Bazley against Temple for masses 1.2, 1 and 50 and charges −3/4, −1 and 20

In the 3D continuum (ħ = 1), three particles with masses 1.2, 1 and 50 and charges −3/4, −1 and 20 have
H = 5p₁²/12 + p₂²/2 + p₃²/100 + 3/(4r₁₂) − 15/r₁₃ − 20/r₂₃.
E is the bottom of the spectrum at zero total momentum.

Final and intermediate bounds are rounded outwards (lower ones down, upper ones up), with the masses around a fixed centre rounded up. Gaps come from the printed bounds.

1. Bazley's projection. Dropping p₃²/100 leaves the masses 1.2 and 1 around a fixed centre. Without 3/(4r₁₂) the ground state is exp(−18r₁₃ − 20r₂₃), at −135 − 200 = −335, and the next level is 405/4 higher. That alone gives E ≥ −335. The bare ground state has ⟨r₁₂⟩ = 3/36 + 3/40 − (3·18² + 7·18·20 + 3·20²)/(2·38³) ≤ 0.1156, so by Cauchy–Schwarz 3/(4r₁₂) is at least (3/4)/0.1156 times its projector. That lifts this one state and leaves the next level where it is.
E ≥ −335 + min((3/4)/0.1156, 405/4) = −94940/289 ≥ −328.513. It also shows that H's second level is at least −233.75.

2. Unscreened exponents. For ψ = exp(−17.6r₁₃ − 19.6r₂₃),
Hψ/ψ = −615161/1875 + 7/(375r₁₃) − 0.008/r₂₃ + 3/(4r₁₂) − 6.8992·cos θ, with θ the angle at 3.
1/r₁₃ has mean and standard deviation 17.6, and 1/r₂₃ has 19.6; cos θ has mean 0 and variance 1/3. These are independent. Particle 2's cloud has the potential 1/r − (19.6 + 1/r)e^(−39.2r), and ⟨1/r₁₂²⟩ = ∫k dk/((1 + k²/1239.04)(1 + k²/1536.64))².
⟨1/r₁₂⟩ = 17.6·19.6·(17.6² + 3·17.6·19.6 + 19.6²)/37.2³ ≈ 11.5847
⟨1/r₁₂²⟩ = 2·344.96²·693.92/74.4² − 8·344.96⁴·ln(19.6/17.6)/74.4³ ≈ 229.176, so Var(1/r₁₂) ≈ 94.971
⟨1/(r₁₂r₁₃)⟩ = 17.6²·19.6·56.8/37.2² ≈ 249.198, so their covariance is about 45.307
⟨1/(r₁₂r₂₃)⟩ = 19.6²·17.6·54.8/37.2² ≈ 267.744, so their covariance is about 40.684
⟨cos θ/r₁₂⟩ = 344.96²/37.2³ ≈ 2.3116
H's mean is −615161/1875 + (7/375)·17.6 − 0.008·19.6 + (3/4)·11.5847, between −319.226 and −319.225, so E ≤ −319.225. Its variance, about ((7/375)·17.6)² + (0.008·19.6)² + 6.8992²/3 + (9/16)·94.971 + 0.028·45.307 − 0.012·40.684 − 10.3488·2.3116, is at most 46.28.
Temple's inequality, mean − variance/(second level − mean), gives E ≥ −319.226 − 46.28/(319.225 − 233.75) ≥ −319.768.

3. Screened exponents. For ψ = exp(−17.3r₁₃ − 19.4r₂₃),
Hψ/ψ = −479461/1500 − 89/(375r₁₃) − 0.212/r₂₃ + 3/(4r₁₂) − 6.7124·cos θ.
1/r₁₃ has mean and standard deviation 17.3, and 1/r₂₃ has 19.4.
⟨1/r₁₂⟩ = 17.3·19.4·(17.3² + 3·17.3·19.4 + 19.4²)/36.7³ ≈ 11.4237133
⟨1/r₁₂²⟩ = 2·335.62²·675.65/77.07² − 8·335.62⁴·ln(19.4/17.3)/77.07³ ≈ 222.867966, so Var(1/r₁₂) ≈ 92.3667
⟨1/(r₁₂r₁₃)⟩ = 17.3²·19.4·56.1/36.7² ≈ 241.838070, so their covariance is about 44.2078
⟨1/(r₁₂r₂₃)⟩ = 19.4²·17.3·54/36.7² ≈ 261.042485, so their covariance is about 39.4224
⟨cos θ/r₁₂⟩ = 335.62²/36.7³ ≈ 2.27875
H's mean is −479461/1500 − (89/375)·17.3 − 0.212·19.4 + (3/4)·11.4237133, between −319.292 and −319.291, so E ≤ −319.291. Its variance, about ((89/375)·17.3)² + (0.212·19.4)² + 6.7124²/3 + (9/16)·92.3667 − 0.356·44.2078 − 0.318·39.4224 − 10.0686·2.27875, is at most 49.54.
Temple's inequality gives E ≥ −319.292 − 49.54/(319.291 − 233.75) ≥ −319.872.

4. Retuned exponents, aimed at Temple's bound. For ψ = exp(−17.5r₁₃ − 19.5r₂₃),
Hψ/ψ = −389513/1200 − 1/(15r₁₃) − 0.11/r₂₃ + 3/(4r₁₂) − 6.825·cos θ.
1/r₁₃ has mean and standard deviation 17.5, and 1/r₂₃ has 19.5.
⟨1/r₁₂⟩ = 17.5·19.5·(17.5² + 3·17.5·19.5 + 19.5²)/37³ ≈ 11.52198
⟨1/r₁₂²⟩ = 2·341.25²·686.5/74² − 8·341.25⁴·ln(19.5/17.5)/74³ ≈ 226.7027, so Var(1/r₁₂) ≈ 93.947
⟨1/(r₁₂r₁₃)⟩ = 17.5²·19.5·56.5/37² ≈ 246.4653, so their covariance is about 44.831
⟨1/(r₁₂r₂₃)⟩ = 19.5²·17.5·54.5/37² ≈ 264.9112, so their covariance is about 40.233
⟨cos θ/r₁₂⟩ = 341.25²/37³ ≈ 2.2990
H's mean is −389513/1200 − (1/15)·17.5 − 0.11·19.5 + (3/4)·11.52198, between −319.265 and −319.264, so E ≤ −319.264. Its variance, about ((1/15)·17.5)² + (0.11·19.5)² + 6.825²/3 + (9/16)·93.947 − 0.1·44.831 − 0.165·40.233 − 10.2375·2.2990, is at most 39.68.
Temple's inequality gives E ≥ −319.265 − 39.68/(319.264 − 233.75) ≥ −319.730.

Result: −319.730 ≤ E ≤ −319.291. Relative to the trial state's total binding, 319.291, the gaps are 4.9% (no repulsion), 2.9% (Bazley), 0.15% (Temple, unscreened exponents), 0.18% (Temple, screened exponents) and 0.14% (Temple, retuned exponents). A large basis gives −319.319 (uncertified), 0.411 above the lower bound and 0.028 below the upper. By Eckart's inequality, the ground state's weight in exp(−17.3r₁₃ − 19.4r₂₃) is at least (319.291 − 233.75)/(319.730 − 233.75) ≥ 0.9948.

Second case. Three particles with masses 1.2, 1 and 50 and charges −3/2, −1 and 20 have
H = 5p₁²/12 + p₂²/2 + p₃²/100 + 3/(2r₁₂) − 30/r₁₃ − 20/r₂₃.

1. Bazley's projection. Since p₃² = (p₁ + p₂)² = p₁²/2 − p₂² + 2((1/2)p₁ + p₂)², the kinetic energy is at least that of masses 1.19 and 1.03 around a fixed centre. Without 3/(2r₁₂) the ground state is exp(−35.7r₁₃ − 20.6r₂₃), at −1071/2 − 206 = −1483/2, and the next level is 309/2 higher. That alone gives E ≥ −741.5. The bare ground state has ⟨r₁₂⟩ = 3/71.4 + 3/41.2 − (3·35.7² + 7·35.7·20.6 + 3·20.6²)/(2·56.3³) ≤ 0.08613, so by Cauchy–Schwarz 3/(2r₁₂) is at least (3/2)/0.08613 times its projector.
E ≥ −1483/2 + min((3/2)/0.08613, 309/2) ≥ −724.09. It also shows that H's second level is at least −587.

2. Unscreened exponents. For ψ = exp(−35.2r₁₃ − 19.6r₂₃),
Hψ/ψ = −271717/375 + 14/(375r₁₃) − 0.008/r₂₃ + 3/(2r₁₂) − 13.7984·cos θ, with θ the angle at 3.
1/r₁₃ has mean and standard deviation 35.2, and 1/r₂₃ has 19.6; cos θ has mean 0 and variance 1/3. These are independent. Particle 2's cloud has the potential 1/r − (19.6 + 1/r)e^(−39.2r), and ⟨1/r₁₂²⟩ = ∫k dk/((1 + k²/4956.16)(1 + k²/1536.64))².
⟨1/r₁₂⟩ = 35.2·19.6·(35.2² + 3·35.2·19.6 + 19.6²)/54.8³ ≈ 15.48216
⟨1/r₁₂²⟩ = 2·689.92²·1623.2/854.88² − 8·689.92⁴·ln(35.2/19.6)/854.88³ ≈ 415.7415, so Var(1/r₁₂) ≈ 176.04
⟨1/(r₁₂r₁₃)⟩ = 35.2²·19.6·74.4/54.8² ≈ 601.6629, so their covariance is about 56.691
⟨1/(r₁₂r₂₃)⟩ = 19.6²·35.2·90/54.8² ≈ 405.2623, so their covariance is about 101.81
⟨cos θ/r₁₂⟩ = 689.92²/54.8³ ≈ 2.8924
H's mean is −271717/375 + (14/375)·35.2 − 0.008·19.6 + (3/2)·15.48216, between −700.20 and −700.19, so E ≤ −700.19. Its variance, about ((14/375)·35.2)² + (0.008·19.6)² + 13.7984²/3 + (9/4)·176.04 + 0.112·56.691 − 0.024·101.81 − 41.3952·2.8924, is at most 345.5.
Temple's inequality, mean − variance/(second level − mean), gives E ≥ −700.20 − 345.5/(700.19 − 587) ≥ −703.26.

3. Screened exponents. For ψ = exp(−35r₁₃ − 19r₂₃),
Hψ/ψ = −212033/300 − 2/(15r₁₃) − 0.62/r₂₃ + 3/(2r₁₂) − 13.3·cos θ.
1/r₁₃ has mean and standard deviation 35, and 1/r₂₃ has 19.
⟨1/r₁₂⟩ = 35·19·(35² + 3·35·19 + 19²)/54³ ≈ 15.12323
⟨1/r₁₂²⟩ = 2·665²·1586/864² − 8·665⁴·ln(35/19)/864³ ≈ 397.2199, so Var(1/r₁₂) ≈ 168.51
⟨1/(r₁₂r₁₃)⟩ = 35²·19·73/54² ≈ 582.6732, so their covariance is about 53.360
⟨1/(r₁₂r₂₃)⟩ = 19²·35·89/54² ≈ 385.6361, so their covariance is about 98.295
⟨cos θ/r₁₂⟩ = 665²/54³ ≈ 2.8084
H's mean is −212033/300 − (2/15)·35 − 0.62·19 + (3/2)·15.12323, between −700.54 and −700.53, so E ≤ −700.53. Its variance, about ((2/15)·35)² + (0.62·19)² + 13.3²/3 + (9/4)·168.51 − 0.4·53.360 − 1.86·98.295 − 39.9·2.8084, is at most 282.5.
Temple's inequality gives E ≥ −700.54 − 282.5/(700.53 − 587) ≥ −703.03.

4. Retuned exponents, aimed at Temple's bound. For ψ = exp(−35.1r₁₃ − 19.3r₂₃),
Hψ/ψ = −715.6275 − 0.048/r₁₃ − 0.314/r₂₃ + 3/(2r₁₂) − 13.5486·cos θ.
1/r₁₃ has mean and standard deviation 35.1, and 1/r₂₃ has 19.3.
⟨1/r₁₂⟩ = 35.1·19.3·(35.1² + 3·35.1·19.3 + 19.3²)/54.4³ ≈ 15.30333
⟨1/r₁₂²⟩ = 2·677.43²·1604.5/859.52² − 8·677.43⁴·ln(35.1/19.3)/859.52³ ≈ 406.4599, so Var(1/r₁₂) ≈ 172.27
⟨1/(r₁₂r₁₃)⟩ = 35.1²·19.3·73.7/54.4² ≈ 592.1629, so their covariance is about 55.016
⟨1/(r₁₂r₂₃)⟩ = 19.3²·35.1·89.5/54.4² ≈ 395.4094, so their covariance is about 100.06
⟨cos θ/r₁₂⟩ = 677.43²/54.4³ ≈ 2.8506
H's mean is −715.6275 − 0.048·35.1 − 0.314·19.3 + (3/2)·15.30333, between −700.42 and −700.41, so E ≤ −700.41. Its variance, about (0.048·35.1)² + (0.314·19.3)² + 13.5486²/3 + (9/4)·172.27 − 0.144·55.016 − 0.942·100.06 − 40.6458·2.8506, is at most 270.4.
Temple's inequality gives E ≥ −700.42 − 270.4/(700.41 − 587) ≥ −702.81.

Result: −702.81 ≤ E ≤ −700.53. Relative to the trial state's total binding, 700.53, the gaps are 5.8% (no repulsion), 3.4% (Bazley), 0.39% (Temple, unscreened exponents), 0.36% (Temple, screened exponents) and 0.33% (Temple, retuned exponents). A large basis gives −700.64 (uncertified). By Eckart's inequality, the ground state's weight in exp(−35r₁₃ − 19r₂₃) is at least (700.53 − 587)/(702.81 − 587) ≥ 0.980.